Barta bounds for the 4dπ level of CH⁶⁺ at R = 3

An electron in ℝ³ has H = −½Δ − 6/r_A − 1/r_B in atomic units, with A and B fixed 3 apart. With ξ = (r_A+r_B)/3 and η = (r_B−r_A)/3, 4dπ is ρe^(iφ)f(ξ)g(η), in cylindrical ρ and φ, where f has one node and g has one node. We enclose its energy E without any integral.

Bounds are rounded outwards (lower ones down, upper ones up). Gaps come from the printed bounds.

For E = −(2/9)p², 2r_Ar_B(H−E) acts on fg as the sum of
X = −(ξ²−1)∂² − 4ξ∂ + p²(ξ²−1) − 21ξ and Y = −(1−η²)∂² + 4η∂ + p²(1−η²) − 15η.
X's second eigenvalue α and Y's second β grow with p and cancel at 4dπ, so α + β ≥ 0 at some p proves E ≥ −(2/9)p². Barta's inequality, applied between the nodes, keeps them within the ranges of Xf/f and Yg/g for trial functions with the right numbers of nodes. These ratios have poles unless Xf and Yg vanish at the nodes.

From below, take p = 2.507, t = (ξ−1)/(ξ+1) in [0,1), and f = (ξ+1)^(2.189) e^(−2.507ξ)h(t). Then Xf/f has the term (5.014×4.189 − 21)ξ ≥ 0.003646, and the rest is −15.3536 − 6.9807t − [t(1−t)²h″ + (2 − 7.65t − 4.378t²)h′]/h. Put h = (t−0.2369)exp(∫v dt) with v ≈ 0.2102, which makes Xf vanish at 0.2369. That makes the rest
−7.3316 − 0.2980t + 0.5881t² − 0.0442t³,
whose turning and end values are −7.3316 at t = 0, −7.3701 at 0.26 and −7.0857 at 1. Adding the ξ term's 0.003646, α ≥ −7.367.
Put g = (η−0.677)exp(∫v dη) with v = ℓ + (η−0.677)(0.005), where ℓ ≈ 2.4997 has the least degree that makes Yg vanish at 0.677. Then Yg/g = 6.2850 − 15η − 6.2850η² − (1−η²)(6.2365 + 0.0250η + (3×10⁻⁵)η²) + 4η(2.4963 + 0.005η) − (−7.3746 − 4.9993η − 0.01η²), the last bracket coming from differentiating the factor (η−0.677). That is
7.4232 − 0.0405η − 0.0186η² + 0.0250η³ + (3×10⁻⁵)η⁴,
whose turning and end values are 7.4201 at η = −1, 7.4357 at −0.53 and 7.3891 at 1. So β ≥ 7.389, α + β ≥ 0.022, and E ≥ −(2/9)(2.507)² ≥ −1.3967. Here and below, coefficients are shown rounded, but each step and value uses the exact ones.

From above, take p = 2.497, and f = (ξ+1)^(2.205) e^(−2.497ξ)h(t). Then Xf/f has the term (4.994×4.205 − 21)ξ ≤ −0.00023, and the rest is −15.4218 − 7.0670t − [t(1−t)²h″ + (2 − 7.578t − 4.41t²)h′]/h. Put h = (t−0.2381)exp(∫v dt) with v ≈ 0.1965, which makes Xf vanish at 0.2381. That makes the rest
−7.4150 − 0.5136t + 0.5509t² − 0.0386t³,
whose turning and end values are −7.4150 at t = 0, −7.5390 at 0.49 and −7.4163 at 1. Adding the ξ term's −0.00023, α ≤ −7.415.
Put g = (η−0.677)exp(∫v dη) with v = ℓ + (η−0.677)(−0.002), where ℓ ≈ 2.4997 has the least degree that makes Yg vanish at 0.677. Then Yg/g = 6.2350 − 15η − 6.2350η² − (1−η²)(6.2531 − 0.0100η + (4×10⁻⁶)η²) + 4η(2.5010 − 0.002η) − (−7.3886 − 4.9993η + 0.004η²)
= 7.3704 + 0.0135η + 0.0061η² − 0.0100η³ + (4×10⁻⁶)η⁴,
whose turning and end values are 7.3731 at η = −1, 7.3665 at −0.50, 7.3802 at 0.90 and 7.3800 at 1. So β ≤ 7.381, α + β ≤ −0.034, and E ≤ −(2/9)(2.497)² ≤ −1.3855.

At p = 2.507, α's floor −7.367 becomes −10.80 with the node 0.2369 at 0.2269 and −8.37 with the node 0.2369 at 0.2469. At p = 2.507, β's floor 7.389 becomes 3.99 with the node 0.677 at 0.627, 4.33 with the node 0.677 at 0.727 and 7.382 without the coefficient 0.005. Without (ξ+1)^(2.189), Xf/f would fall like −10.972ξ and give no bound.

Tuning p, the nodes and the polynomials in the two exponents, of the listed degrees in t and η, gives these bounds on E. It starts from a fit to the finite-difference results below. The slack is how far the floors lie under α and β at the true p.
degrees | lower | upper | gap/(−E) | slack under α, β | time
1, 1 | −1.3951 | −1.3878 | 0.52% | 0.02, 0.01 | 80 ms
1, 2 | −1.3941 | −1.3880 | 0.44% | 0.02, 0.003 | 90 ms
2, 3 | −1.39296 | −1.39275 | 0.015% | 0.002, 0.0005 | 0.1 s
2, 4 | −1.39294 | −1.39275 | 0.014% | 0.002, 9×10⁻⁵ | 0.1 s
3, 5 | −1.3927998 | −1.3927925 | 0.00052% | 1×10⁻⁵, 2×10⁻⁵ | 0.1 s
4, 7 | −1.39279799 | −1.39279780 | 1.4×10⁻⁵% | 1×10⁻⁶, <10⁻⁶ | 0.1 s

Finite differences, uncertified, give E ≈ −1.39280 and α = −β ≈ −7.398, with f vanishing at t ≈ 0.237 and g vanishing at η ≈ 0.677.